Order of two Bloch levels at k = (1/2, 0, 1/2) in a body-centred tetragonal lattice with space group I422

A particle in the infinite continuum has H = −∇² + V, with

V = −1.5 C₁ + 0.8 C₂ + 2 C₃
C₁ = cos x cos z + cos y cos z
C₂ = cos 2x + cos 2y
C₃ = sin 2x sin y sin z − sin x sin 2y sin z

The coordinates are the phases bᵢ·r of the conventional cell's reciprocal basis, so ∇² = ∂x² + ∂y² + 1.5∂z², with energies in units of ħ²b₁²/2m. Reciprocal vectors G = (h, j, l) have integer entries with h + j + l even, and |G|² = h² + j² + 1.5l².

At Bloch vector k = (1/2, 0, 1/2), sector A is even under (x, y, z) → (−x, y, −z). Sector B is odd under (−x, y, −z). Bound their lowest levels, E_A and E_B, and Δ = E_B − E_A.

Bounds are rounded outwards (lower ones down, upper ones up), and each term in a sum's upper bound is rounded up. Percentages and bounds on Δ come from the printed numbers.

Term by term V ≥ −(1.5×2 + 0.8×2 + 2×2) = −8.6, and subdividing the cell proves V ≥ v = −3.83.

Sector A has symmetrized waves of kinetic energy 0.625, 1.625, 1.625, …, of which 16 are needed.

function | kinetic energy t | mean square
f₁ = cos(x/2 + z/2) | 0.625 | 1/2
f₂ = cos(x/2 − z/2) cos y | 1.625 | 1/4
f₃ = cos(3x/2 − z/2) | 2.625 | 1/2
f₄ = cos(3x/2 + z/2) sin y | 3.625 | 1/4
f₅ = cos(x/2 − 3z/2) | 3.625 | 1/2
f₆ = cos(x/2 + z/2) cos 2y | 4.625 | 1/4
f₇ = cos(x/2 + z/2) sin 2y | 4.625 | 1/4
f₈ = cos(x/2 + 3z/2) cos y | 4.625 | 1/4
f₉ = cos(3x/2 + 3z/2) | 5.625 | 1/2
f₁₀ = cos(5x/2 + z/2) | 6.625 | 1/2
f₁₁ = cos(3x/2 − z/2) sin 2y | 6.625 | 1/4
f₁₂ = cos(3x/2 − 3z/2) sin y | 6.625 | 1/4
f₁₃ = cos(5x/2 − z/2) sin y | 7.625 | 1/4
f₁₄ = cos(x/2 − 3z/2) sin 2y | 7.625 | 1/4
f₁₅ = cos(3x/2 + 3z/2) sin 2y | 9.625 | 1/4
f₁₆ = cos(5x/2 + 3z/2) sin y | 10.625 | 1/4

C₁f₁ = (1/4) f₁ + (1/2) f₂ + (1/4) f₃ + (1/4) f₅ + (1/2) f₈ + (1/4) f₉
C₂f₁ = (1/2) f₃ + f₆ + (1/2) f₁₀
C₃f₁ = −(1/4) f₄ + (1/4) f₇ − (1/4) f₁₁ + (1/4) f₁₂ + (1/4) f₁₃ − (1/4) f₁₄ + (1/4) f₁₅ − (1/4) f₁₆
Vf₁ = −0.375 f₁ − 0.75 f₂ + 0.025 f₃ − 0.5 f₄ − 0.375 f₅ + 0.8 f₆ + 0.5 f₇ − 0.75 f₈ − 0.375 f₉ + 0.4 f₁₀ − 0.5 f₁₁ + 0.5 f₁₂ + 0.5 f₁₃ − 0.5 f₁₄ + 0.5 f₁₅ − 0.5 f₁₆

So f₁ has energy θ = 0.625 − 0.375 = 0.25, and squared couplings (after normalization) w₂ = 0.75²/2 = 0.28125, w₃ = 0.025² = 0.000625, w₄ = 0.5²/2 = 0.125, w₅ = 0.375² = 0.140625, w₆ = 0.8²/2 = 0.32, w₇ = 0.5²/2 = 0.125, w₈ = 0.75²/2 = 0.28125, w₉ = 0.375² = 0.140625, w₁₀ = 0.4² = 0.16, w₁₁ = 0.5²/2 = 0.125, w₁₂ = 0.5²/2 = 0.125, w₁₃ = 0.5²/2 = 0.125, w₁₄ = 0.5²/2 = 0.125, w₁₅ = 0.5²/2 = 0.125 and w₁₆ = 0.5²/2 = 0.125. W = V − v is nonnegative with mean 3.455 in f₁, so Cauchy–Schwarz gives W ≥ |Wf₁⟩⟨Wf₁|/⟨f₁, Wf₁⟩ (Aronszajn). This rank-one term lifts the lowest level of −∇² + v from −3.205 to at least E, for any E between that and the next level, −2.205, at which Σ w/(t + v − E) ≤ 3.455²/(E + 3.205) − 3.455. At E = −2.24 the left side is 0.28125/0.035 + 0.000625/1.035 + 0.265625/2.035 + 0.72625/3.035 + 0.140625/4.035 + 0.41/5.035 + 0.25/6.035 + 0.125/8.035 + 0.125/9.035 ≤ 8.036 + 0.001 + 0.131 + 0.240 + 0.035 + 0.082 + 0.042 + 0.016 + 0.014 = 8.597 and the right is at least 8.914, so E_A ≥ −2.24. V averages 0.025 in f₂, so f₁ + u f₂ has energy (0.25 − 0.75 u + 0.825 u²)/(1 + 0.5 u²), and u = 0.48 gives E_A ≤ 0.08.

Sector B starts at t = 0.625, 1.625, 1.625, …, of which 16 are needed.

function | t | mean square
g₁ = sin(x/2 + z/2) | 0.625 | 1/2
g₂ = sin(x/2 − z/2) cos y | 1.625 | 1/4
g₃ = sin(3x/2 − z/2) | 2.625 | 1/2
g₄ = sin(3x/2 + z/2) sin y | 3.625 | 1/4
g₅ = sin(x/2 − 3z/2) | 3.625 | 1/2
g₆ = sin(x/2 + z/2) sin 2y | 4.625 | 1/4
g₇ = sin(x/2 + z/2) cos 2y | 4.625 | 1/4
g₈ = sin(x/2 + 3z/2) cos y | 4.625 | 1/4
g₉ = sin(3x/2 + 3z/2) | 5.625 | 1/2
g₁₀ = sin(5x/2 + z/2) | 6.625 | 1/2
g₁₁ = sin(3x/2 − z/2) sin 2y | 6.625 | 1/4
g₁₂ = sin(3x/2 − 3z/2) sin y | 6.625 | 1/4
g₁₃ = sin(5x/2 − z/2) sin y | 7.625 | 1/4
g₁₄ = sin(x/2 − 3z/2) sin 2y | 7.625 | 1/4
g₁₅ = sin(3x/2 + 3z/2) sin 2y | 9.625 | 1/4
g₁₆ = sin(5x/2 + 3z/2) sin y | 10.625 | 1/4

C₁g₁ = −(1/4) g₁ + (1/2) g₂ + (1/4) g₃ − (1/4) g₅ + (1/2) g₈ + (1/4) g₉
C₂g₁ = −(1/2) g₃ + g₇ + (1/2) g₁₀
C₃g₁ = (1/4) g₄ − (1/4) g₆ − (1/4) g₁₁ − (1/4) g₁₂ + (1/4) g₁₃ + (1/4) g₁₄ + (1/4) g₁₅ − (1/4) g₁₆
Vg₁ = 0.375 g₁ − 0.75 g₂ − 0.775 g₃ + 0.5 g₄ + 0.375 g₅ − 0.5 g₆ + 0.8 g₇ − 0.75 g₈ − 0.375 g₉ + 0.4 g₁₀ − 0.5 g₁₁ − 0.5 g₁₂ + 0.5 g₁₃ + 0.5 g₁₄ + 0.5 g₁₅ − 0.5 g₁₆

Here θ = 0.625 + 0.375 = 1, and w₂ = 0.75²/2 = 0.28125, w₃ = 0.775² = 0.600625, w₄ = 0.5²/2 = 0.125, w₅ = 0.375² = 0.140625, w₆ = 0.5²/2 = 0.125, w₇ = 0.8²/2 = 0.32, w₈ = 0.75²/2 = 0.28125, w₉ = 0.375² = 0.140625, w₁₀ = 0.4² = 0.16, w₁₁ = 0.5²/2 = 0.125, w₁₂ = 0.5²/2 = 0.125, w₁₃ = 0.5²/2 = 0.125, w₁₄ = 0.5²/2 = 0.125, w₁₅ = 0.5²/2 = 0.125 and w₁₆ = 0.5²/2 = 0.125. Now W has mean 4.205, and E = −2.23 lies between −3.205 and −2.205. The sum is 0.28125/0.025 + 0.600625/1.025 + 0.265625/2.025 + 0.72625/3.025 + 0.140625/4.025 + 0.41/5.025 + 0.25/6.025 + 0.125/8.025 + 0.125/9.025 ≤ 11.250 + 0.586 + 0.132 + 0.241 + 0.035 + 0.082 + 0.042 + 0.016 + 0.014 = 12.398, against 4.205²/0.975 − 4.205 ≥ 13.93, so E_B ≥ −2.23. V averages 0 in g₃, so g₁ + u g₃ has energy (1 − 1.55 u + 2.625 u²)/(1 + u²), and u = 0.4 gives E_B ≤ 0.69.

So far −2.31 ≤ Δ ≤ 2.93, which leaves the order open. Now let P project on a sector's n functions of least kinetic energy, listed above or not. Ritz's upper bound ignores the rest. Schur's lower bound keeps the couplings to them, but lowers V to −3.83 among them. Aronszajn's lowers W = V + 3.83 ≥ 0 to WP(PWP)⁻¹PW, and also bounds the second level, which Temple's inequality needs.

sector | n | Ritz (upper) | Schur | Aronszajn | Temple | (upper − best lower)/splitting | time
A | 1 | 0.25 | −2.35 | −2.24 | no bound | 587% | 5 ms
A | 3 | 0.07 | −1.29 | −1.23 | no bound | 306% | 6 ms
A | 7 | −0.02 | −0.71 | −0.58 | −8.34 | 132% | 7 ms
A | 17 | −0.208 | −0.319 | −0.308 | −1.229 | 24% | 8 ms
A | 41 | −0.2685 | −0.2748 | −0.2745 | −0.3804 | 1.4% | 14 ms
A | 91 | −0.27309 | −0.27349 | −0.27348 | −0.28503 | 0.092% | 35 ms
A | 202 | −0.2734259 | −0.2734284 | −0.2734284 | −0.2735572 | 0.00059% | 0.1 s
B | 1 | 1.00 | −2.33 | −2.23 | no bound | 761% | 5 ms
B | 3 | 0.82 | −1.57 | −1.36 | no bound | 514% | 5 ms
B | 7 | 0.45 | −0.41 | −0.24 | no bound | 163% | 5 ms
B | 17 | 0.25 | 0.08 | 0.09 | −1.51 | 38% | 7 ms
B | 41 | 0.162 | 0.148 | 0.148 | −0.108 | 3.3% | 13 ms
B | 91 | 0.15137 | 0.15086 | 0.15087 | 0.13352 | 0.12% | 37 ms
B | 202 | 0.1509385 | 0.1509325 | 0.1509326 | 0.1505727 | 0.0014% | 0.1 s

Hence 0.4243585 ≤ Δ ≤ 0.4243669, and A is lower. Among all the levels at this k (uncertified), E_A is band 1 and E_B is band 2.

First-order perturbation theory gives Δ = 0.75. Second order gives 0.25 − 0.28125/1 − 0.000625/2 − 0.265625/3 − 0.72625/4 − 0.140625/5 − 0.41/6 − 0.25/7 − 0.125/9 − 0.125/10 ≈ −0.460 for A, which is provably too low, by about 44% of |Δ|. For B it gives 1 − 0.28125/1 − 0.600625/2 − 0.265625/3 − 0.72625/4 − 0.140625/5 − 0.41/6 − 0.25/7 − 0.125/9 − 0.125/10 ≈ −0.010, which is provably too low, by about 38% of |Δ|.

Against E_A ≈ −0.273, at n = 7 the Ritz value, −0.025, is 0.248 too high and the Schur bound, −0.704, is 0.431 too low. The omitted part of the state has mean kinetic energy 5.8 and mean potential −0.5 (uncertified), where the bound assumes −3.83. Giving every omitted function the least of their kinetic energies, 4.625, makes the Schur bound −0.945, which multiplies its error by 1.6. Using the floor −8.6 instead makes the Schur bound −4.212, which multiplies its error by 9.1.